A characteristic polynomial for a lattice exciton on a hexagon

The bonds ⟨ij⟩ are 1–2, 1–6, 2–3, 3–4, 4–5, 5–6. An electron hops with amplitude −t and a hole with −t′. They have energy U on the same site and V on bonded sites. Enclose the lowest eigenvalue E₀ for
  (a) t = 1; t′ = 1; U = −6; V = 0
  (b) t = 1; t′ = 3; U = −2; V = 0
  (c) t = 3; t′ = 1; U = −12; V = −2
  (d) t = 3; t′ = 3; U = −12; V = −2

Bounds are rounded outwards (lower ones down, upper ones up). Percentages come from the rounded numbers as printed.

(a) Let ψ depend on the particles' sites, in the order named. No off-diagonal element is positive, so by Perron–Frobenius some ground state is nonnegative and has every symmetry. Up to the site permutations (1 2 3 4 5 6) and (1 3)(4 6), the amplitudes (with their weights) are ψ₁ on [1,1] (6), ψ₂ on [1,2] (12), ψ₃ on [1,3] (12), ψ₄ on [1,4] (6). The weight w counts the configurations that share an amplitude. H is symmetric for the squared norm Σ wψ², and ⟨H⟩ = Σ wψ(Hψ)/Σ wψ². On the amplitudes, H acts as
  (Hψ)₁ = −6ψ₁ − 4ψ₂
  (Hψ)₂ = −2ψ₁ − 2ψ₃
  (Hψ)₃ = −2ψ₂ − 2ψ₄
  (Hψ)₄ = −4ψ₃
The sums of the principal minors, size by size, are −6; −8 − 4 − 8 = −20; 24 + 48 = 72; 64. So q(x) = det(x − H) = x⁴ + 6x³ − 20x² − 72x + 64.

Expand about a whole number just below the spectrum: q(−8 + u) = u⁴ − 26u³ + 220u² − 648u + 384. The roots u are real because H is Hermitian, and positive because the signs alternate. With cₖ the coefficient of uᵏ, Σ 1/u = −c₁/c₀ and Σ 1/u² = (c₁² − 2c₀c₂)/c₀², and each sum exceeds the term of the lowest root. Σ 1/u = 27/16 gives E₀ ≥ −7.4075 (Newton's step), and Σ 1/u² = (648² − 2·384·220)/384² gives E₀ ≥ −8 + 384/√250944 ≥ −7.2335. The quotient of the sums is a weighted mean of the roots, so E₀ ≤ −8 + 648·384/250944 ≤ −7.0084. The trial state ψ = (10, 3, 1, 1) has Hψ = (−72, −22, −8, −4) and ⟨H⟩ = (−4320 − 792 − 96 − 24)/(600 + 108 + 12 + 6) = −872/121 ≤ −7.2066.

Hence −7.2335 ≤ E₀ ≤ −7.2066, a gap of 2.2% of the trial energy's depth below the best unsymmetrized configuration (at −6). Numerically (uncertified) E₀ ≈ −7.2187, so the lower bound has 55% of the slack.

(b) Now
  (Hψ)₁ = −2ψ₁ − 8ψ₂
  (Hψ)₂ = −4ψ₁ − 4ψ₃
  (Hψ)₃ = −4ψ₂ − 4ψ₄
  (Hψ)₄ = −8ψ₃
The minors add to −2; −32 − 16 − 32 = −80; 32 + 64 = 96; 1024. So q(x) = x⁴ + 2x³ − 80x² − 96x + 1024.

Now q(−9 + u) = u⁴ − 34u³ + 352u² − 1086u + 511. Σ 1/u = 1086/511 gives E₀ ≥ −8.5295, and Σ 1/u² = (1086² − 2·511·352)/511² gives E₀ ≥ −9 + 511/√819652 ≥ −8.4356. Their quotient gives E₀ ≤ −9 + 1086·511/819652 ≤ −8.3229. The trial state ψ = (9, 7, 6, 6) has Hψ = (−74, −60, −52, −48) and ⟨H⟩ = (−3996 − 5040 − 3744 − 1728)/(486 + 588 + 432 + 216) = −2418/287 ≤ −8.4250.

Hence −8.4356 ≤ E₀ ≤ −8.4250, a gap of 0.16% of the trial energy's depth below the best unsymmetrized configuration (at −2). Numerically E₀ ≈ −8.4298, so the lower bound has 55% of the slack.

(c) Now
  (Hψ)₁ = −12ψ₁ − 8ψ₂
  (Hψ)₂ = −4ψ₁ − 2ψ₂ − 4ψ₃
  (Hψ)₃ = −4ψ₂ − 4ψ₄
  (Hψ)₄ = −8ψ₃
The minors add to −12 − 2 = −14; −8 − 16 − 32 = −56; 192 + 384 + 64 = 640; 256. So q(x) = x⁴ + 14x³ − 56x² − 640x + 256.

Now q(−15 + u) = u⁴ − 46u³ + 664u² − 3010u + 631. Σ 1/u = 3010/631 gives E₀ ≥ −14.7904, and Σ 1/u² = (3010² − 2·631·664)/631² gives E₀ ≥ −15 + 631/√8222132 ≥ −14.7800. Their quotient gives E₀ ≤ −15 + 3010·631/8222132 ≤ −14.7690. The trial state ψ = (12, 4, 1, 1) has Hψ = (−176, −60, −20, −8) and ⟨H⟩ = (−12672 − 2880 − 240 − 48)/(864 + 192 + 12 + 6) = −2640/179 ≤ −14.7486.

Hence −14.7800 ≤ E₀ ≤ −14.7690, a gap of 0.40% of the upper bound's depth below the best unsymmetrized configuration (at −12). Numerically E₀ ≈ −14.7798, so the upper bound has 98% of the slack.

(d) Now
  (Hψ)₁ = −12ψ₁ − 12ψ₂
  (Hψ)₂ = −6ψ₁ − 2ψ₂ − 6ψ₃
  (Hψ)₃ = −6ψ₂ − 6ψ₄
  (Hψ)₄ = −12ψ₃
The minors add to −12 − 2 = −14; −48 − 36 − 72 = −156; 432 + 864 + 144 = 1440; 3456. So q(x) = x⁴ + 14x³ − 156x² − 1440x + 3456.

Now q(−18 + u) = u⁴ − 58u³ + 1032u² − 5544u + 2160. Σ 1/u = 77/30 gives E₀ ≥ −17.6104, and Σ 1/u² = (5544² − 2·2160·1032)/2160² gives E₀ ≥ −18 + 2160/√26277696 ≥ −17.5787. Their quotient gives E₀ ≤ −18 + 5544·2160/26277696 ≤ −17.5442. The trial state ψ = (9, 4, 2, 1) has Hψ = (−156, −74, −30, −24) and ⟨H⟩ = (−8424 − 3552 − 720 − 144)/(486 + 192 + 48 + 6) = −1070/61 ≤ −17.5409.

Hence −17.5787 ≤ E₀ ≤ −17.5442, a gap of 0.62% of the upper bound's depth below the best unsymmetrized configuration (at −12). Numerically E₀ ≈ −17.5780, so the upper bound has 98% of the slack.